Local energies for the spin-1 XXZ model on the complete bipartite graph of 3 + 3 sites

The bonds ⟨ij⟩ are 1–4, 1–5, 1–6, 2–4, 2–5, 2–6, 3–4, 3–5, 3–6. H = Σ J [SᵢˣSⱼˣ + SᵢʸSⱼʸ + Δ SᵢᶻSⱼᶻ], in the sector whose total Sᶻ is N below its maximum. Enclose the lowest eigenvalue E₀ for
  (a) N = 4; J = 2; Δ = 2
  (b) N = 4; J = 2; Δ = 1
  (c) N = 4; J = 2; Δ = −2

Bounds are rounded outwards (lower ones down, upper ones up). Percentages come from the rounded numbers as printed.

(a) Turn sites 1, 2 and 3 by π about z, which reverses the sign of the transverse terms (Marshall). Label each site by its number m of steps down from Sᶻ = 1, and write each coefficient as ψ times the root of the product of the binomial coefficients C(2, m). No off-diagonal element is positive, so by Perron–Frobenius some ground state is nonnegative and has every symmetry. Up to the site permutations (1 4 2 5 3 6) and (1 2), the amplitudes (with their weights) are ψ₁ on 220000 (6), ψ₂ on 211000 (24), ψ₃ on 210100 (144), ψ₄ on 200200 (9), ψ₅ on 200110 (72), ψ₆ on 111100 (96), ψ₇ on 110110 (144). The weight w counts the configurations that share an amplitude, times that product. H is symmetric for the squared norm Σ wψ², and ⟨H⟩ = Σ wψ(Hψ)/Σ wψ². On the amplitudes, H acts as
  (Hψ)₁ = −12ψ₁ − 24ψ₃
  (Hψ)₂ = −12ψ₂ − 12ψ₃ − 12ψ₆
  (Hψ)₃ = −ψ₁ − 2ψ₂ − ψ₄ − 6ψ₅ − 8ψ₇
  (Hψ)₄ = −16ψ₃ + 4ψ₄
  (Hψ)₅ = −12ψ₃ + 4ψ₅ − 4ψ₆
  (Hψ)₆ = −3ψ₂ − 3ψ₅ − 12ψ₇
  (Hψ)₇ = −8ψ₃ − 8ψ₆ + 4ψ₇
The row sums are −36, −36, −18, −12, −12, −18, −12, so E₀ ≥ −36 (Gershgorin).

For any positive ψ, the lowest level is a weighted average of the entry-by-entry ratios Hψ/ψ, as the overlap of ψ with that nonnegative ground state shows. So the least ratio is a lower bound (Barta), while ⟨H⟩ is an upper bound. ψ = (5, 5, 2, 2, 2, 2, 2) gives Hψ = (−108, −108, −45, −24, −24, −45, −24), with ratios −21.6, −21.6, −22.5, −12, −12, −22.5, −12. The least gives E₀ ≥ −45/2 = −22.5, and ⟨H⟩ = (−3240 − 12960 − 12960 − 432 − 3456 − 8640 − 6912)/(150 + 600 + 576 + 36 + 288 + 384 + 576) = −540/29 ≤ −18.6206.

ψ = (9, 9, 3, 2, 2, 3, 2) gives Hψ = (−180, −180, −57, −40, −40, −57, −40), with ratios −20, −20, −19, −20, −20, −19, −20. The least gives E₀ ≥ −20, and ⟨H⟩ = (−9720 − 38880 − 24624 − 720 − 5760 − 16416 − 11520)/(486 + 1944 + 1296 + 36 + 288 + 864 + 576) = −1196/61 ≤ −19.6065.

ψ = (88, 88, 28, 19, 19, 28, 19) gives Hψ = (−1728, −1728, −549, −372, −372, −549, −372), with ratios of about −19.64, −19.64, −19.61, −19.58, −19.58, −19.61, −19.58. The least gives E₀ ≥ −216/11 ≥ −19.6364, and ⟨H⟩ = (−912384 − 3649536 − 2213568 − 63612 − 508896 − 1475712 − 1017792)/(46464 + 185856 + 112896 + 3249 + 25992 + 75264 + 51984) ≤ −19.6161.

Hence −19.6364 ≤ E₀ ≤ −19.6161, a gap of 0.27% of the trial energy's depth below the best unsymmetrized configuration (at −12). Numerically (uncertified) E₀ ≈ −19.61614, so the lower bound has over 99% of the slack.

(b) Now
  (Hψ)₁ = −6ψ₁ − 24ψ₃
  (Hψ)₂ = −6ψ₂ − 12ψ₃ − 12ψ₆
  (Hψ)₃ = −ψ₁ − 2ψ₂ − ψ₄ − 6ψ₅ − 8ψ₇
  (Hψ)₄ = −16ψ₃ + 2ψ₄
  (Hψ)₅ = −12ψ₃ + 2ψ₅ − 4ψ₆
  (Hψ)₆ = −3ψ₂ − 3ψ₅ − 12ψ₇
  (Hψ)₇ = −8ψ₃ − 8ψ₆ + 2ψ₇
The row sums are −30, −30, −18, −14, −14, −18, −14, so E₀ ≥ −30.

ψ = (5, 5, 3, 3, 3, 3, 3) gives Hψ = (−102, −102, −60, −42, −42, −60, −42), with ratios −20.4, −20.4, −20, −14, −14, −20, −14. The least gives E₀ ≥ −102/5 = −20.4, and ⟨H⟩ = (−3060 − 12240 − 25920 − 1134 − 9072 − 17280 − 18144)/(150 + 600 + 1296 + 81 + 648 + 864 + 1296) = −5790/329 ≤ −17.5987.

ψ = (10, 10, 5, 4, 4, 5, 4) gives Hψ = (−180, −180, −90, −72, −72, −90, −72), and the ratios are all equal, so E₀ = −18.

(c) Now
  (Hψ)₁ = 12ψ₁ − 24ψ₃
  (Hψ)₂ = 12ψ₂ − 12ψ₃ − 12ψ₆
  (Hψ)₃ = −ψ₁ − 2ψ₂ − ψ₄ − 6ψ₅ − 8ψ₇
  (Hψ)₄ = −16ψ₃ − 4ψ₄
  (Hψ)₅ = −12ψ₃ − 4ψ₅ − 4ψ₆
  (Hψ)₆ = −3ψ₂ − 3ψ₅ − 12ψ₇
  (Hψ)₇ = −8ψ₃ − 8ψ₆ − 4ψ₇
The row sums are −12, −12, −18, −20, −20, −18, −20, so E₀ ≥ −20.

ψ = (10, 10, 12, 13, 13, 12, 13) gives Hψ = (−168, −168, −225, −244, −244, −225, −244), with ratios of about −16.8, −16.8, −18.75, −18.77, −18.77, −18.75, −18.77. The least gives E₀ ≥ −244/13 ≥ −18.7693, and ⟨H⟩ = (−10080 − 40320 − 388800 − 28548 − 228384 − 259200 − 456768)/(600 + 2400 + 20736 + 1521 + 12168 + 13824 + 24336) ≤ −18.6822.

ψ = (61, 61, 78, 85, 85, 78, 85) gives Hψ = (−1140, −1140, −1458, −1588, −1588, −1458, −1588), with ratios of about −18.69, −18.69, −18.69, −18.68, −18.68, −18.69, −18.68. The least gives E₀ ≥ −243/13 ≥ −18.6924, and ⟨H⟩ = (−417240 − 1668960 − 16376256 − 1214820 − 9718560 − 10917504 − 19437120)/(22326 + 89304 + 876096 + 65025 + 520200 + 584064 + 1040400) ≤ −18.6871.

Hence −18.6924 ≤ E₀ ≤ −18.6871, a gap of 0.036% of the trial energy's depth below the best unsymmetrized configuration (at −4). Numerically E₀ ≈ −18.68712, so the lower bound has over 99% of the slack.